Relaxation rate of a facilitated spin chain with additive rates

In equilibrium the sites of an infinite chain independently hold 0 or 1, with probabilities 1/5 and 4/5. Site i is redrawn at a rate equal to the number of the sets {i − 1, i + 2}, {i + 1, i + 2}, {i + 1, i + 3} and {i + 2, i + 3} that hold only 1's. Bound the generator's gap Δ.

All bounds are rounded outwards (lower ones down, upper ones up). The percentage width comes from the printed bounds, as does the percentage after “at least”, which is rounded down.

Minus the generator is H = Σhᵢ, where hᵢ = g(1 − average over site i), and the rate g depends on the context, which is written with a dot for that site. A site with 111 on its right is always mobile, so that string can spread to free any site, and only constants are invariant.

On 2 free sites (in parentheses) between fixed ones, the slowest blocks of H are
0(00,01,10,11)011 (and 1 more with this spectrum): [[4,−4,0,0], [−1,5,0,−4], [0,0,8,−8], [0,−1,−2,3]]/5, characteristic polynomial x(25x³ − 100x² + 119x − 40), eigenvalues 0, 0.571, 1.34, 2.09
0(00,01,10,11)101: [[4,−4,0,0], [−1,5,0,−4], [0,0,4,−4], [0,−1,−1,2]]/5, characteristic polynomial x(x − 1)(5x² − 10x + 4), eigenvalues 0, (5 − √5)/5, 1, (5 + √5)/5
0(00,01,10,11)110: [[8,−4,−4,0], [−1,13,0,−12], [−1,0,9,−8], [0,−3,−2,5]]/5, characteristic polynomial x(25x³ − 175x² + 383x − 265), eigenvalues 0, 1.50, 2.05, 3.45
0(01,10,11)010 (and 1 more with this spectrum): [[4,0,−4], [0,4,−4], [−1,−1,2]]/5, eigenvalues 0, 4/5, 6/5
0(01,11)100 (and 1 more with this spectrum): [[4,−4], [−1,1]]/5, eigenvalues 0, 1
1(00,01,10,11)101: [[8,−4,−4,0], [−1,9,0,−8], [−1,0,5,−4], [0,−2,−1,3]]/5, characteristic polynomial x(x − 1)(5x² − 20x + 19), eigenvalues 0, 1, (10 − √5)/5, (10 + √5)/5

On 3 free sites, the slowest blocks of H are
0(000,001,010,011,100,101,110,111)011: [[4,−4,0,0,0,0,0,0], [−1,5,0,−4,0,0,0,0], [0,0,8,−8,0,0,0,0], [0,−1,−2,7,0,0,0,−4], [0,0,0,0,4,−4,0,0], [0,0,0,0,−1,5,0,−4], [0,0,0,0,0,0,8,−8], [0,0,0,−1,0,−1,−2,4]]/5, characteristic polynomial x(5x − 4)(25x³ − 100x² + 119x − 40)(25x³ − 105x² + 120x − 32), eigenvalues 0, 0.384, 0.571, 4/5, 1.34, …
0(001,010,011,101,110,111)010: [[4,0,−4,0,0,0], [0,4,−4,0,0,0], [−1,−1,6,0,0,−4], [0,0,0,4,0,−4], [0,0,0,0,4,−4], [0,0,−1,−1,−1,3]]/5, characteristic polynomial x(5x − 4)²(5x − 6)(5x² − 11x + 4), eigenvalues 0, (11 − √41)/10, 4/5 (×2), 6/5, (11 + √41)/10

A short certificate, checked exactly, is M = 0.23{h₁,h₂} + 0.42{h₂,h₃} + 0.35{h₃,h₄} + 0.4{h₁,h₃} + 0.6{h₂,h₄} + {h₁,h₄} + ΣᵢΣ_P aᵢ(P) g(P) Pᵢ ≥ 0, where h = Σg(P) P, with one projector P for each context:
context | g | a₁, a₂, a₃, a₄ | g − Σa
0·011 | 1 | 0.7, −0.37, −0.01, 0.36 | 0.32
0·101 | 1 | 0.05, 0.05, 0.25, 0.33 | 0.32
0·110 | 1 | 0.25, 0.2, 0.4, −0.17 | 0.32
0·111 | 3 | 1, 0.8, 0.75, 0.13 | 0.32
1·010 | 1 | 0.01, 0.05, 0.15, 0.47 | 0.32
1·011 | 2 | 0.5, 0.1, 0, 1.08 | 0.32
1·101 | 1 | 0.06, 0.05, 0.5, 0.07 | 0.32
1·110 | 2 | 0.45, 0.42, 0.01, 0.8 | 0.32
1·111 | 4 | 0.86, 0.8, 0.55, 1.47 | 0.32
The anticommutators have total weight 1 at each distance up to 3, as in H², and farther terms commute and have products ≥ 0. So the translates of M add up to at most H² − 0.32H, and Δ ≥ 0.32.

Upper bounds. A test function Σₓe^(ikx)uₓ gives Δ ≤ f/S, its Dirichlet form over its variance, per site. Below, [w] is 1 where the string w occurs and 0 elsewhere. For u = [000000] at k = 0, f sums probability × rate × |change|² over one direction of each move that contributes: 00000(1→0)011 64/1953125 × 1/5 × 4; 00000(1→0)101 64/1953125 × 1/5 × 1; 00000(1→0)110 64/1953125 × 1/5 × 1; 00000(1→0)111 256/1953125 × 3/5 × 1; 10000(1→0)011 256/1953125 × 1/5 × 1. S is the Fourier sum of the covariances at all distances, and both come from unrounded values. The best few distinct bounds from each length of string, with k the best multiple of π/2 or π/3 for each u:
u | mean | covariance at distance 0, 1, … | k | S | f | Δ ≤
[0] | 1/5 | 4/25 | 0 | 4/25 | 256/625 | 64/25
[00] | 1/25 | 24/625, 4/625 | 0 | 32/625 | 1728/15625 | 54/25
[10] | 4/25 | 84/625, −16/625 | π | 116/625 | 0.463 | 2.50
[000] | 1/125 | 124/15625, 24/15625, 4/15625 | 0 | 36/3125 | 1408/78125 | 352/225
[010] | 4/125 | 484/15625, −16/15625, 64/15625 | π | 644/15625 | 0.1008 | 2.45
[0000] | 1/625 | 0.00160, 0.000317, 24/390625, 4/390625 | 0 | 928/390625 | 1408/390625 | 44/29
[00000] | 1/3125 | 0.000320, 0.0000639, 0.0000127, 2.46×10⁻⁶, … | 0 | 0.000479 | 0.000721 | 1.51
[000000] | 1/15625 | 0.0000640, 0.0000128, 2.56×10⁻⁶, 5.08×10⁻⁷, … | 0 | 23424/244140625 | 1408/9765625 | 275/183
Optimizing u on 2, 3, 7, 9 sites (2, 4, 64, 256 parameters, 0.5 s) gives Δ ≤ 2.01, 1.43, 0.988, 0.920 at k = 0.

Lower bounds. Let εₘ be the least nonzero level of m consecutive terms with the worst fixed boundary. Terms more than 3 apart commute, so their products are ≥ 0, and ‖h‖ ≤ 4. Squaring the block and adding its translates, as Knabe did, then gives Δ ≥ (mεₘ − 3² × 4)/(m − 3), which no length below makes positive. More flexibly, a semidefinite program makes Σᵢⱼhᵢhⱼ/(m − |i − j|) − γΣhᵢ/m + Y⊗1 − 1⊗Y ≥ 0 on the block, where Y acts on the excited states of m − 1 terms, within each class of strings that they connect. Over all translates Y cancels and only distant products are missing, so H² ≥ γH and Δ ≥ γ.
m | largest matrix | εₘ ≥ | that boundary | unknowns in Y | γ | seconds
4 | 16 | 0.4319 | 0…011 | 278 | 0.509 | 0.3
5 | 32 | 0.4268 | 0…011 | 1220 | 0.539 | 1
6 | 64 | 0.4244 | 0…011 | 5109 | 0.544 | 37
7 | 128 | 0.4241 | 0…011 | – | not run | 0.1
8 | 256 | 0.4238 | 0…011 | – | not run | 0.6

What mattered at m = 5. Each version of that inequality is limited by a worst block state (uncertified), whose products at distance 0, 1, … add up to about the best γ, in units of its energy. With Y = 0 it has 4, 25, 22, 22, 27% of its energy on successive terms, whereas Y forces equal shares.
version | % of its energy in the leading contexts | products by distance | γ
Y = 0 | 0·011: 30, 0·101: 24, 0·110: 21, 1·011: 21, the rest: 4 | 1.275, 0.093, −0.760, −0.674, 0.007 | none
no products beyond distance 3 | 0·101: 27, 1·010: 26, 0·011: 19, 0·110: 19, the rest: 9 | 1.139, 0.073, −0.444, −0.245 | 0.522
full | 0·101: 28, 1·010: 27, 0·011: 20, 0·110: 19, the rest: 6 | 1.101, 0.065, −0.430, −0.203, 0.007 | 0.539

So 0.544 ≤ Δ ≤ 0.920, a width of 41% of the upper bound. The level ε₈ ≤ 0.4239, with <1, <1, 1, 1, 9, 10, 53, 26% of its energy on successive terms, lies at least 22% below Δ: the ends put it inside the bulk gap.